Choosing moments to bound the energy of a seven-site cluster with 11 bonds in the Hubbard model

The seven sites have one orbital each, and the 11 bonds are 1–2–3–4–5–6, 1–5, 1–6, 2–4, 2–5, 2–6 and 3–7. The Hamiltonian is H = −t Σ hᵢⱼ + U Σ nᵢ↑nᵢ↓, where hᵢⱼ = Σσ (c†ᵢσ cⱼσ + h.c.) hops along a bond. Here t = 1 and U = 4, so energies are in units of t.

E₀ is the lowest energy of this finite lattice model with seven electrons. Which of nine families of constraints raise a lower bound on it most cheaply?

Bounds are rounded outwards (lower ones down, upper ones up), and in the table of candidates, shares between 1.5% and 2% are rounded down. Unless stated otherwise, gaps and percentages come from the printed numbers.

The one-electron levels are −3.5534, −1.3880, −0.1964, 0.6999, 1, 1.6515 and 1.7864, so seven free electrons leave an open shell, with one in the orbital at 0.6999, at a total of −9.58. With the interaction, the best determinant found gives E₀ ≤ −3.559, and a Lanczos vector of spin 1/2 over 1225 determinants gives E₀ ≤ −4.384. Their difference, 0.825, serves as the correlation energy.

A ground state chosen with total Sᶻ = ½ makes the matrix ⟨A†B⟩ positive semidefinite for A, B in any list of operators, and has ⟨A†(Σnᵢ − 7)⟩ = ⟨A†(Sᶻ − ½)⟩ = 0, so the least ⟨H⟩ under these conditions is a lower bound. The first list has 1, cᵢσ, nᵢ, nᵢ↑nᵢ↓, cᵢ↑cᵢ↓, the spins Sᵢ and their adjoints. Averaging over the symmetry (1↔6) leaves 223 unknown moments, and the bound is −9.110. No state has the optimal moments found. They make site 3 empty, single and double with probabilities p₀ = 0.000, p₁ = 1.000 and p₂ = 0.000, for which Cauchy–Schwarz limits √(⟨h₂₃⟩² + ⟨h₃₄⟩² + ⟨h₃₇⟩²) to √(8p₁)(√p₀ + √p₂) = 0.00, yet they have √(0.930² + 0.658² + 1.552²) = 1.93.

At site 1 the equations of motion are
  [c₁↑, H] = −c₂↑ − c₅↑ − c₆↑ + 4n₁↓c₁↑,
  [n₁↓c₁↑, H] = 4n₁↓c₁↑ − (n₁↓c₂↑ − S⁻₁c₂↓ + c†₂↓c₁↑c₁↓) − (n₁↓c₅↑ − S⁻₁c₅↓ + c†₅↓c₁↑c₁↓) − (n₁↓c₆↑ − S⁻₁c₆↓ + c†₆↓c₁↑c₁↓).
They suggest some of these nine candidates, each taken together with adjoints, spin-rotated images and i ↔ j:
- Hubbard operators: nᵢ↓cᵢ↑ on the 7 sites
- bond hops: c†ᵢσ cⱼσ′ on the 11 bonds
- spin-dressed electrons: Sᶻᵢcⱼ↑ + S⁻ᵢcⱼ↓ on the 11 bonds
- charge-dressed electrons: nᵢcⱼ↑ on the 11 bonds
- spin-3/2 operators: S⁺ᵢcⱼ↓ on the 11 bonds
- spin twists: Sᵢ×Sⱼ on the 11 bonds
- distant spin dressings: Sᶻᵢcₖ↑ + S⁻ᵢcₖ↓ on the 7 pairs i, k two bonds apart
- two-site density matrices: ρ ⪰ 0 on the 11 bonds
- three-site density matrices: ρ ⪰ 0 on the 16 connected triples

Each round tries every candidate left. The table gives the share of the remaining gap that it closes, and in brackets the moments that it adds. Of those that close at least 2% and a third of the round's largest share, the best per added moment is kept. A row ends when its family is kept, and too large means over 3500 moments. We stop after six rounds. Figures for sets whose bounds aren't printed use unrounded values.

candidate | round 1 | round 2 | round 3 | round 4 | round 5 | round 6
Hubbard operators | 75% (94)
bond hops | 81% (591) | 34% (557) | 8% (431) | 3% (365) | 2% (321) | 2% (253)
spin-dressed electrons | <0.1% (478) | 69% (548)
charge-dressed electrons | 55% (426) | 18% (472) | 20% (717) | 14% (866) | 12% (1048)
spin-3/2 operators | 0.1% (696) | 1% (774) | 20% (716) | 16% (739)
spin twists | 0% (109) | 0% (109) | 1% (89) | 1% (72) | 0% (72) | 0% (72)
distant spin dressings | <0.1% (224) | 8% (282) | 32% (557)
two-site density matrices | 40% (52) | 12% (0) | 1% (0) | 1.8% (0) | 0.2% (0) | 0.2% (0)
three-site density matrices | 70% (1924) | 45% (1842) | 26% (1506) | 13% (1408) | 11% (1262) | too large

round | added | moments | largest block | seconds for the kept set | E₀ ≥ | gap/correlation energy
1 | Hubbard operators | 317 | 17 | 0.09 | −5.550 | 141%
2 | spin-dressed electrons | 865 | 29 | 0.5 | −4.746 | 44%
3 | distant spin dressings | 1422 | 39 | 1.7 | −4.630 | 30%
4 | spin-3/2 operators | 2161 | 56 | 5.8 | −4.590 | 25%
5 | charge-dressed electrons | 3209 | 73 | 23 | −4.565 | 22%
6 | bond hops | 3462 | 73 | 26 | −4.561 | 21%

The spin-dressed electrons work together with the Hubbard operators: they raise the bound by under 0.001 in round 1, but by 0.804 in round 2. Once the Hubbard operators are in, the gain from bond hops falls from 3.841 to 0.400. Leaving one family out of the final set multiplies its gap by 3.2 (Hubbard operators), 3.3 (spin-dressed electrons), 1.31 (distant spin dressings), 1.16 (spin-3/2 operators), 1.14 (charge-dressed electrons) and 1.02 (bond hops).

Here are some uncertified moments of the optima found, beside the symmetry-averaged trial state's. Spin correlations are left out where the energy needn't fix them yet.

moment | round 1 | round 2 | round 6 | trial state
⟨n₁⟩ | 1.009 | 0.989 | 0.967 | 0.899
⟨n₂⟩ | 0.966 | 0.937 | 0.958 | 1.009
⟨n₃⟩ | 1.012 | 1.023 | 1.028 | 1.044
⟨n₄⟩ | 1.004 | 1.011 | 1.020 | 1.033
⟨n₅⟩ | 0.992 | 1.021 | 1.023 | 1.063
⟨n₁↑n₁↓⟩ | 0.072 | 0.087 | 0.084 | 0.070
⟨n₂↑n₂↓⟩ | 0.085 | 0.104 | 0.108 | 0.121
⟨n₃↑n₃↓⟩ | 0.119 | 0.134 | 0.136 | 0.143
⟨n₄↑n₄↓⟩ | 0.094 | 0.116 | 0.125 | 0.142
⟨n₅↑n₅↓⟩ | 0.075 | 0.108 | 0.112 | 0.129
⟨h₁₂⟩ | 0.605 | 0.616 | 0.581 | 0.454
⟨h₁₅⟩ | 0.625 | 0.516 | 0.494 | 0.406
⟨h₁₆⟩ | 0.786 | 0.771 | 0.890 | 1.366
⟨h₂₃⟩ | 0.815 | 0.841 | 0.818 | 0.739
⟨h₂₄⟩ | 0.698 | 0.752 | 0.707 | 0.792
⟨S₁·S₂⟩ | – | −0.168 | −0.107 | −0.017
⟨S₁·S₅⟩ | – | −0.169 | −0.095 | −0.005
⟨S₁·S₆⟩ | – | −0.212 | −0.258 | −0.492
⟨S₂·S₃⟩ | – | −0.201 | −0.176 | −0.158

The mean occupations per one-electron orbital, each rounded on its own, are:

level | round 1 | round 2 | round 6 | trial state
−3.5534 | 1.968 | 1.887 | 1.891 | 1.879
−1.3880 | 1.830 | 1.795 | 1.777 | 1.766
−0.1964 | 1.308 | 1.453 | 1.449 | 1.569
0.6999 | 0.827 | 0.888 | 0.895 | 0.983
1.0000 | 0.616 | 0.604 | 0.522 | 0.216
1.6515 | 0.270 | 0.183 | 0.235 | 0.300
1.7864 | 0.181 | 0.190 | 0.231 | 0.288

With the multipliers checked in interval arithmetic, the families kept give −4.561 ≤ E₀ ≤ −4.384. For other values of U, here is the bracket with the first list and Hubbard operators, and the share of it that one more family closes. Families that would need 1800 moments or more in the original model are left out.

U | −8 | −2 | 1 | 2 | 8 | 16
E₀ ≤ | −28.803 | −13.606 | −7.886 | −6.454 | −2.518 | −1.357
E₀ ≥ | −30.139 | −13.945 | −8.019 | −6.969 | −3.888 | −2.347
bond hops | 18% | 43% | 52% | 45% | 34% | 37%
spin-dressed electrons | 14% | 36% | 76% | 75% | 77% | 86%
charge-dressed electrons | 32% | 54% | 48% | 28% | 16% | 14%
spin-3/2 operators | 5% | 4% | 11% | 3% | 1% | 1%
spin twists | 0% | 0% | 0% | 0% | 0% | 0%
distant spin dressings | 4% | 8% | 17% | 13% | 6% | 5%
two-site density matrices | 19% | 20% | 18% | 13% | 17% | 24%